Is the ground state in a magnetic field rotationally symmetric?

(a) A particle in the plane has H = −∇² − BL + B²r²/4 + v, with L its angular momentum, B = 2 and v = r² + 8/r. Let E(m) be its lowest energy with L = m. Without a field the ground state has m = 0. Prove or refute that it still has.
(b) As in (a), with B = 3.
(c) As in (a), with B = 6.

Bounds are rounded outwards (lower ones down, upper ones up). Differences and percentages come from the rounded numbers as printed.

(a) For ψ = rᵐe^(imθ)f(r) with m ≥ 0, f is a radial function in 2m + 2 dimensions with V = v + B²r²/4 − mB, and E(−m) = E(m) + 2mB.

For m = 2, V = 2r² − 4 + 8/r. The state f = e^(−a²r²/2) has ⟨rⁿ⁺²⟩/⟨rⁿ⟩ = (n + 6)/(2a²) and ⟨r⟩ = 15√π/(16a), and kinetic energy 3a². So ⟨H⟩ = 3a² + 6/a² − 4 + 3√π·a, which has a minimum near a = 1.02, and a = 1 gives E(2) ≤ 3 + 6 − 4 + 3√π = 5 + 3√π < 10.32.

For m = 0, V = 2r² + 8/r. For real W(r), integrating ‖ψ′ + Wψ‖² by parts gives H = A†A + U, with A = d/dr + W and U = V + div W − W², where div W = W′ + W/r (it is enough to treat ψ that vanish near r = 0). As A†A ≥ 0, E(0) ≥ inf U, and a number lies under U if the difference can be written with no negative term. With W = br + a, U = (2 − b²)r² − 2abr + 2b − a² + (a + 8)/r, and inf U is largest near a = −1.42 and b = 1.41. For W = 4r/3 − 4/3,
  div W = 8/3 − 4/(3r) and W² = 16r²/9 − 32r/9 + 16/9
  U = 2r²/9 + 32r/9 + 8/9 + 20/(3r)
  r(U − 11) = 2r³/9 + 32r²/9 − 91r/9 + 20/3 = (r − 4/3)²(2r/9 + 4/27) + 4(r − 91/72)² + 53/3888 ≥ 0
so E(0) ≥ 11.

So the claim is false. Uncertified, the levels for m = 0 to 4 are 11.929, 10.613, 10.215, 10.268 and 10.559. The proved E(0) − E(2) ≥ 11 − 10.32 = 0.68 is 40% of the numerical difference.

(b) For m = 4, V = 13r²/4 − 12 + 8/r. The state f = e^(−a²r²/2) has ⟨rⁿ⁺²⟩/⟨rⁿ⟩ = (n + 10)/(2a²) and ⟨r⟩ = 315√π/(256a), and kinetic energy 5a². So ⟨H⟩ = 5a² + 65/(4a²) − 12 + 35√π·a/16, which has a minimum near a = 1.26, and a = 5/4 gives E(4) ≤ 125/16 + 52/5 − 12 + 175√π/64 < 11.06.

For m = 0, V = 13r²/4 + 8/r. With W = ar, U = (13/4 − a²)r² + 2a + 8/r, and inf U is largest near a = 0.764. For W = r,
  div W = 2 and W² = r²
  U = 9r²/4 + 2 + 8/r
  r(U − 47/4) = 9r³/4 − 39r/4 + 8 = (9/4)r(r − 1)² + (9/2)(r − 4/3)² ≥ 0
so E(0) ≥ 47/4 = 11.75.

So the claim is false. Uncertified, the levels for m = 0 to 5 are 14.256, 12.203, 11.351, 11.053, 11.038 and 11.187. The proved E(0) − E(4) ≥ 11.75 − 11.06 = 0.69 is 21% of the numerical difference.

(c) For m = 5, V = 10r² − 30 + 8/r. The state f = e^(−a²r²/2) has ⟨rⁿ⁺²⟩/⟨rⁿ⟩ = (n + 12)/(2a²) and ⟨r⟩ = 693√π/(512a), and kinetic energy 6a². So ⟨H⟩ = 6a² + 60/a² − 30 + 63√π·a/32, which has a minimum near a = 1.71, and a = 5/3 gives E(5) ≤ 50/3 + 108/5 − 30 + 105√π/32 < 14.09.

For m = 0, V = 10r² + 8/r. With W = ar, U = (10 − a²)r² + 2a + 8/r, and inf U is largest near a = 1.54. For W = 2r,
  div W = 4 and W² = 4r²
  U = 6r² + 4 + 8/r
  r(U − 35/2) = 6r³ − 27r/2 + 8 = 6r(r − 1)² + 12(r − 13/16)² + 5/64 ≥ 0
so E(0) ≥ 35/2 = 17.5.

So the claim is false. Uncertified, the levels for m = 0 to 5 are 21.619, 17.619, 15.801, 14.851, 14.318 and 14.019. The proved E(0) − E(5) ≥ 17.5 − 14.09 = 3.41 is 45% of the numerical difference.